A one-dimensional cluster A₂B₂ with contact forces

The real line holds two bosons A of mass 1 and two bosons B of mass 3. H = Σpᵢ²/2mᵢ + Σgᵢⱼδ(xᵢ − xⱼ) over six pairs (ħ = 1), where g(AA) = −1, g(AB) = −1 and g(BB) = −3. Is A₂B₂ stable, and where is the bottom E of its spectrum?

Decimal bounds, including those on the margin of stability, are rounded outwards (lower ones down, upper ones up). Percentages come from the printed bounds.

A pair of reduced mass μ has the cusp exp(−κ|x|), with κ = −μg: κ(AA) = 1 × 1/2 = 1/2, κ(AB) = 1 × 3/4 = 3/4 and κ(BB) = 3 × 3/2 = 9/2. So A₂ is bound at −½ × 1/2 × 1 = −1/4, AB is bound at −½ × 3/4 × 1 = −3/8 and B₂ is bound at −½ × 9/2 × 3 = −27/4.

Hall–Post: the internal kinetic energy is the sum of the pairs' relative ones with weights (mᵢ + mⱼ)/8, and each weight divides that pair's energy. That gives E ≥ −(1/4)/(1/4) − 4 × (3/8)/(1/2) − (27/4)/(3/4) = −13.

Barta: E is at least the least Hψ/ψ of any positive ψ. The product ψ of the six cusps cancels every δ, and decays in each gap at the rate a = Σκ of the pairs spanning it. With vᵢ = −∂ᵢ ln ψ/mᵢ, the four orderings up to reflection have
ordering | a | v | Hψ/ψ = −Σ½mv² | probability
AABB | 2, 3, 6 | −2, −1, −1, 2 | −2 − 1/2 − 3/2 − 6 = −10 | 13/29
ABAB | 2, 13/2, 6 | −2, −3/2, 1/2, 2 | −2 − 27/8 − 1/8 − 6 = −23/2 | 6/29
ABBA | 2, 13/2, 2 | −2, −3/2, 3/2, 2 | −2 − 27/8 − 27/8 − 2 = −43/4 | 9/29
BAAB | 6, 13/2, 6 | −2, −1/2, 1/2, 2 | −6 − 1/8 − 1/8 − 6 = −49/4 | 1/29
The least value, in BAAB, proves E ≥ −49/4 = −12.2500. The probabilities go as 1/Πa, halved for ABBA and BAAB with no separate mirror image, and averaging gives E ≤ −308/29 ≤ −10.6206.

The v need not be a gradient. Squaring ∂ᵢ + mᵢvᵢ proves E ≥ −max Σ½mv² whenever the separation speeds of two neighbours, before and after their exchange, add up to at least −2g: 2 for AA, 2 for AB and 6 for BB. The optimum rounds to this, with v reversed and negated in mirror images.
ordering | v | Σ½mv²
AABB | −2.15, −1.15, −0.95, 2.05 | 10.63
ABAB | −2.03, −1.39, 0.41, 1.94 | 10.68805
ABBA | −1.97, −1.5, 1.5, 1.97 | 10.6309
BAAB | −1.86, −0.5, 0.5, 1.86 | 10.6288
In AABB, for instance, AA has 2 × 1 = 2, AB has 0.2 + 1.8 = 2 with ABAB and BB has 2 × 3 = 6. Hence E ≥ −10.68805.

For an upper bound, let the rate in a gap depend freely on the two groups that it separates: a = 2 for A–AB₂, 6 for B–A₂B, 3.2 for A₂–B₂ and 6.4 for AB–AB.
ordering | probability | v | Σ½mv² | contacts Σga
AABB | 0.4286 | −2, −1.2, −14/15, 2 | 10.03 | −2 − 3.2 − 18 = −23.2
ABAB | 0.2143 | −2, −22/15, 0.4, 2 | 11.31 | −2 − 6.4 − 6 = −14.4
ABBA | 0.3214 | −2, −22/15, 22/15, 2 | 10.45 | −2 − 19.2 − 2 = −23.2
BAAB | 0.0357 | −2, −0.4, 0.4, 2 | 12.16 | −6 − 6.4 − 6 = −18.4
The unrounded entries give E ≤ −10.6285, and sums of 3, 8 and 24 such functions, with identical particles told apart and then symmetrized, give −10.6324, −10.6346 and −10.6355 (1.0 s).

Against E ≤ −10.6355, relative gaps are 22% for Hall–Post, 15% for Barta and 0.071% for the unrounded v, whose bound is −10.6431 (10 ms). Uncertified, the optimum's multipliers (and the trial state) give probability 0.414 (0.426) to AABB, 0.325 (0.321) to ABBA and 0.221 (0.216) to ABAB, the trial state's three likeliest orderings, while ⟨δ⟩ is 1.14 (1.13) for AA, 1.55 (1.55) for AB and 4.65 (4.65) for BB.

The same bound on the fragments gives thresholds of at least −8.2100 for A + AB₂, −7 for A₂ + B₂, at least −1.3349 for B + A₂B and −3/4 for AB + AB. So A₂B₂ is stable, by at least 2.4255, or about 23% of |E|.